Three-index conditions on a few orbitals: aluminium trichloride (AlCl₃) with Al–Cl1 at 3 Å, (8e, 8o)

The model geometry is planar D3h, with these bond lengths in Å: each Al–Cl 2.08. From there Al–Cl1 is set to 3 Å, the pieces moving rigidly. H is the Coulomb Hamiltonian of 8 electrons in the 8 natural orbitals of a ¹A₁ CASSCF/cc-pVDZ solution, with 28 inner orbitals (13 a₁, 2 a₂, 4 b₁, 9 b₂) kept full. This finite model is defined by its integrals in double precision, and its lower bounds say nothing about the continuum.

Orbitals (C2v labels; main atomic weights; outer means beyond the valence shells):
1 (b₁): π(Al–Cl2, Al–Cl3); Cl2/Cl3 3p 89%, Al 3p 10%
2 (a₁): σ(Al–Cl2, Al–Cl3); Cl2/Cl3 3p 73%, Al 3s 14%
3 (b₂): σ(Al–Cl2, Al–Cl3); Cl2/Cl3 3p 84%
4 (a₁): σ(Al–Cl1); Cl1 3p 73%, Al 3p 13%
5 (a₁): σ*(Al–Cl1); Al 3s 34%, Cl1 3p 26%, Al 3p 25%
6 (a₁): partly outer
7 (b₂): outer
8 (b₁): partly outer

The determinant Φ with occupations |22220000⟩ lies at −1620.5513 hartree. E is H's lowest singlet eigenvalue, in millihartree (mEh) from there, and −E will be called the correlation energy. On which orbitals must T1 and T2′ be imposed to mend the DQG lower bound?

Energy bounds are rounded outwards (lower ones down, upper ones up). The gaps and percentages that follow come from the printed numbers.

⟨H⟩ is linear in the one- and two-electron density matrices (the moments), so its minimum under conditions that every state obeys is a lower bound, here certified in interval arithmetic. The minimizing moments are called the optimum. With annihilators a, occupations n = a†a and their total N, ⟨B†B⟩ ≥ 0 for any linear combination B of monomials aa (D), a†a† (Q) or a†a (G). For aaa (T1) or a†aa (T2), the three-electron terms cancel in ⟨B†B + BB†⟩ ≥ 0. T2′ is ⟨B†B + CC†⟩ ≥ 0, where C is of type a†aa and B adds single annihilators to it. The moments are spin-invariant, and obey the sum rules ⟨X(N − 8)⟩ = ⟨XS_z⟩ = 0 for X = 1 or a†a.

Full CI (492 ¹A₁ functions) gives a state Ψ with the leading weights |22220000⟩ 0.939, |22202000⟩ 0.042, |21120110⟩ 0.0044, |11220101⟩ 0.0019, |12120011⟩ 0.0018, |22020200⟩ 0.0013 and occupations 1.994, 1.985, 1.985, 1.913, 0.089, 0.014, 0.012, 0.008. Ψ proves E ≤ −52.9523 and is numerically exact, so a lower bound's gap to that is its own slack. DQG gives E ≥ −56.36 in 0.2 s, a gap of 3.4077 mEh, or 6.4% of the correlation energy.

Restricted to k orbitals, T1 and T2′ are matrices with one row for each operator, or k(2k² − k + 1) spin-adapted rows. The DQG optimum, with (uncertified) occupations 1.991, 1.984, 1.983, 1.911, 0.092, 0.016, 0.013, 0.009, violates them by over 10⁻⁵ on 9 of the 28 pairs, 44 of the 56 triples and 69 of the 70 quadruples of orbitals. An eigenvalue is the least value of a condition's mean square over B with coefficients of norm 1. Each line below adds the conditions on one of the most violated sets to DQG, or on all sets of a size at once, as separate matrices.
orbitals | rows | lowest eigenvalue | E ≥ | DQG gap closed
{4,8} | 14 | −0.0010 | −56.35 | 0.3%
{6,8} | 14 | −0.0010 | −56.34 | 0.6%
{1,6,8} | 48 | −0.0017 | −55.95 | 12%
{1,2,8} | 48 | −0.0017 | −55.91 | 13%
{2,4,8} | 48 | −0.0015 | −56.33 | 0.9%
{1,2,6,8} | 116 | −0.0033 | −55.70 | 19%
{2,4,5,6} | 116 | −0.0028 | −56.05 | 9.1%
{2,3,6,7} | 116 | −0.0027 | −56.17 | 5.6%
{1,2,5,8} | 116 | −0.0024 | −55.73 | 18%
all pairs | 392 | – | −56.13 | 6.7%
all triples | 2688 | – | −55.51 | 25%
all quadruples | 8120 | – | −54.766 | 47%

Now grow the best of those quadruples, 1 [π(Al–Cl2, Al–Cl3)], 2 [σ(Al–Cl2, Al–Cl3)] and 6, 8 [partly outer], by adding each time the orbital that exposes the lowest eigenvalue. The DQG optimum violates T1 on the set. Take B₁ = a₂↓a₂↑a₁↑ and B₂ = a₈↓a₈↑a₁↑ (braces are anticommutators).
rounded mean of | Ψ | DQG
{B₁†, B₁} = n₁↑n₂↑n₂↓ + (1−n₁↑)(1−n₂↑)(1−n₂↓) = 1 − n₁↑ − n₂↑ − n₂↓ + n₁↑n₂↑ + n₁↑n₂↓ + n₂↑n₂↓ | 0.9864 | 0.9889
{B₂†, B₂} = n₁↑n₈↑n₈↓ + (1−n₁↑)(1−n₈↑)(1−n₈↓) | 0.0011 | 0.0009
{B₁†, B₂} = [n₁↑ + (1−n₁↑)]a†₂↑a†₂↓a₈↓a₈↑ = a†₂↑a†₂↓a₈↓a₈↑ | −0.0238 | −0.0417
In the last column the cross term's size exceeds the Cauchy–Schwarz limit √(0.9889×0.0009) = 0.0298. For B = B₁ + 17B₂, ⟨B†B + BB†⟩ = 0.9889 + 289×0.0009 − 34×0.0417 = −0.1688, against 0.4951 in Ψ.
The DQG optimum violates T2′ on the set. Take B₁ = a†₈↓a₂↓a₁↑ and B₂ = a†₂↑a₈↑a₁↑.
rounded mean of | Ψ | DQG
{B₁†, B₁} = n₁↑n₂↓(1−n₈↓) + (1−n₁↑)(1−n₂↓)n₈↓ = n₈↓ + n₁↑n₂↓ − n₁↑n₈↓ − n₂↓n₈↓ | 0.9880 | 0.9902
{B₂†, B₂} = n₁↑(1−n₂↑)n₈↑ + (1−n₁↑)n₂↑(1−n₈↑) | 0.0008 | 0.0008
{B₁†, B₂} = [n₁↑ + (1−n₁↑)]a†₂↑a†₂↓a₈↓a₈↑ = a†₂↑a†₂↓a₈↓a₈↑ | −0.0238 | −0.0417
In the last column the cross term's size exceeds the Cauchy–Schwarz limit √(0.9902×0.0008) = 0.0281. For B = B₁ + 17B₂, ⟨B†B + BB†⟩ = 0.9902 + 289×0.0008 − 34×0.0417 = −0.1964, against 0.4100 in Ψ. With 116 rows on {1,2,6,8} (0.3 s), E ≥ −55.70: 19% of the DQG gap is closed.

Adding orbital 3, 4, 5 or 7 would expose an eigenvalue of −0.0010, −0.0010, −0.0022 or −0.0018, so 5 [σ*(Al–Cl1)] is next. The previous optimum violates T1 on the enlarged set. Take B₁ = a₈↑a₆↑a₁↑ and B₂ = a₆↑a₅↑a₂↑.
rounded mean of | Ψ | optimum
{B₁†, B₁} = n₁↑n₆↑n₈↑ + (1−n₁↑)(1−n₆↑)(1−n₈↑) = 1 − n₁↑ − n₆↑ − n₈↑ + n₁↑n₆↑ + n₁↑n₈↑ + n₆↑n₈↑ | 0.00009 | 0.00042
{B₂†, B₂} = n₂↑n₅↑n₆↑ + (1−n₂↑)(1−n₅↑)(1−n₆↑) | 0.00264 | 0.00022
{B₁†, B₂} = −[n₆↑ + (1−n₆↑)]a†₁↑a†₈↑a₅↑a₂↑ = −a†₁↑a†₈↑a₅↑a₂↑ | −0.00004 | −0.00060
In the last column the cross term's size exceeds the Cauchy–Schwarz limit √(0.00042×0.00022) = 0.00030. For B = B₁ + B₂, ⟨B†B + BB†⟩ = 0.00042 + 0.00022 − 2×0.00060 = −0.00056, against 0.00265 in Ψ.
The previous optimum violates T2′ on the enlarged set. For B = a†₅↓a₈↑a₁↑, {B†, B} = n₁↑(1−n₅↓)n₈↑ + (1−n₁↑)n₅↓(1−n₈↑) = n₅↓ − n₁↑n₅↓ + n₁↑n₈↑ − n₅↓n₈↑ has the mean 0.0009 in Ψ, but −0.0004 in that optimum. With 230 rows on {1,2,5,6,8} (0.3 s), E ≥ −55.36: 29% of the DQG gap is closed.

Adding orbital 3, 4 or 7 would expose an eigenvalue of −0.0014, −0.0025 or −0.0023, so 4 [σ(Al–Cl1)] is next. The previous optimum violates T1 on the enlarged set. Take B₁ = a₅↓a₅↑a₂↑ and B₂ = a₆↑a₅↑a₄↓.
rounded mean of | Ψ | optimum
{B₁†, B₁} = n₂↑n₅↑n₅↓ + (1−n₂↑)(1−n₅↑)(1−n₅↓) = 1 − n₂↑ − n₅↑ − n₅↓ + n₂↑n₅↑ + n₂↑n₅↓ + n₅↑n₅↓ | 0.04841 | 0.04699
{B₂†, B₂} = n₄↓n₅↑n₆↑ + (1−n₄↓)(1−n₅↑)(1−n₆↑) | 0.00035 | 0.00020
{B₁†, B₂} = [n₅↑ + (1−n₅↑)]a†₂↑a†₅↓a₆↑a₄↓ = a†₂↑a†₅↓a₆↑a₄↓ | 0.00283 | 0.00456
In the last column the cross term's size exceeds the Cauchy–Schwarz limit √(0.04699×0.00020) = 0.00307. For B = B₁ − 8B₂, ⟨B†B + BB†⟩ = 0.04699 + 64×0.00020 − 16×0.00456 = −0.01317, against 0.02553 in Ψ.
The previous optimum violates T2′ on the enlarged set. Take B₁ = a†₂↓a₅↑a₂↑ and B₂ = a†₂↓a₅↑a₄↑.
rounded mean of | Ψ | optimum
{B₁†, B₁} = n₂↑(1−n₂↓)n₅↑ + (1−n₂↑)n₂↓(1−n₅↑) = n₂↓ − n₂↑n₂↓ + n₂↑n₅↑ − n₂↓n₅↑ | 0.00372 | 0.00200
{B₂†, B₂} = (1−n₂↓)n₄↑n₅↑ + n₂↓(1−n₄↑)(1−n₅↑) | 0.00081 | 0.00047
{B₁†, B₂} = [(1−n₂↓)n₅↑ − n₂↓(1−n₅↑)]a†₂↑a₄↑ = −(n₂↓ − n₅↑)a†₂↑a₄↑ | −0.00051 | −0.00133
In the last column the cross term's size exceeds the Cauchy–Schwarz limit √(0.00200×0.00047) = 0.00097. For B = B₁ + 2B₂, ⟨B†B + BB†⟩ = 0.00200 + 4×0.00047 − 4×0.00133 = −0.00144, against 0.00492 in Ψ. With 402 rows on {1,2,4,5,6,8} (0.8 s), E ≥ −54.851: 44% of the DQG gap is closed.

Adding orbital 3 or 7 would expose an eigenvalue of −0.0014 or −0.0024, so 7 [outer] is next. With 644 rows on {1,2,4,5,6,7,8} (1 s), E ≥ −54.411: 57% of the DQG gap is closed.

Orbital 3 [σ(Al–Cl2, Al–Cl3)] comes last. With 968 rows on {1,2,3,4,5,6,7,8} (1.9 s), E ≥ −52.9978: 99% of the DQG gap is closed, and 0.0455 mEh (0.086% of the correlation energy) is left.

Leaving one orbital out loses part of the full gain, from DQG to T1 and T2′ on all orbitals:
orbital | occupation in Ψ | E ≥ | share of the full gain lost
1 [π(Al–Cl2, Al–Cl3)] | 1.994 | −53.850 | 25%
2 [σ(Al–Cl2, Al–Cl3)] | 1.985 | −54.841 | 55%
3 [σ(Al–Cl2, Al–Cl3)] | 1.985 | −54.411 | 42%
4 [σ(Al–Cl1)] | 1.913 | −53.718 | 21%
5 [σ*(Al–Cl1)] | 0.089 | −54.264 | 38%
6 [partly outer] | 0.014 | −54.864 | 56%
7 [outer] | 0.012 | −54.472 | 44%
8 [partly outer] | 0.008 | −54.295 | 39%

So 7 of the 8 orbitals, with 67% of the rows, bring 58% of what all 8 gain.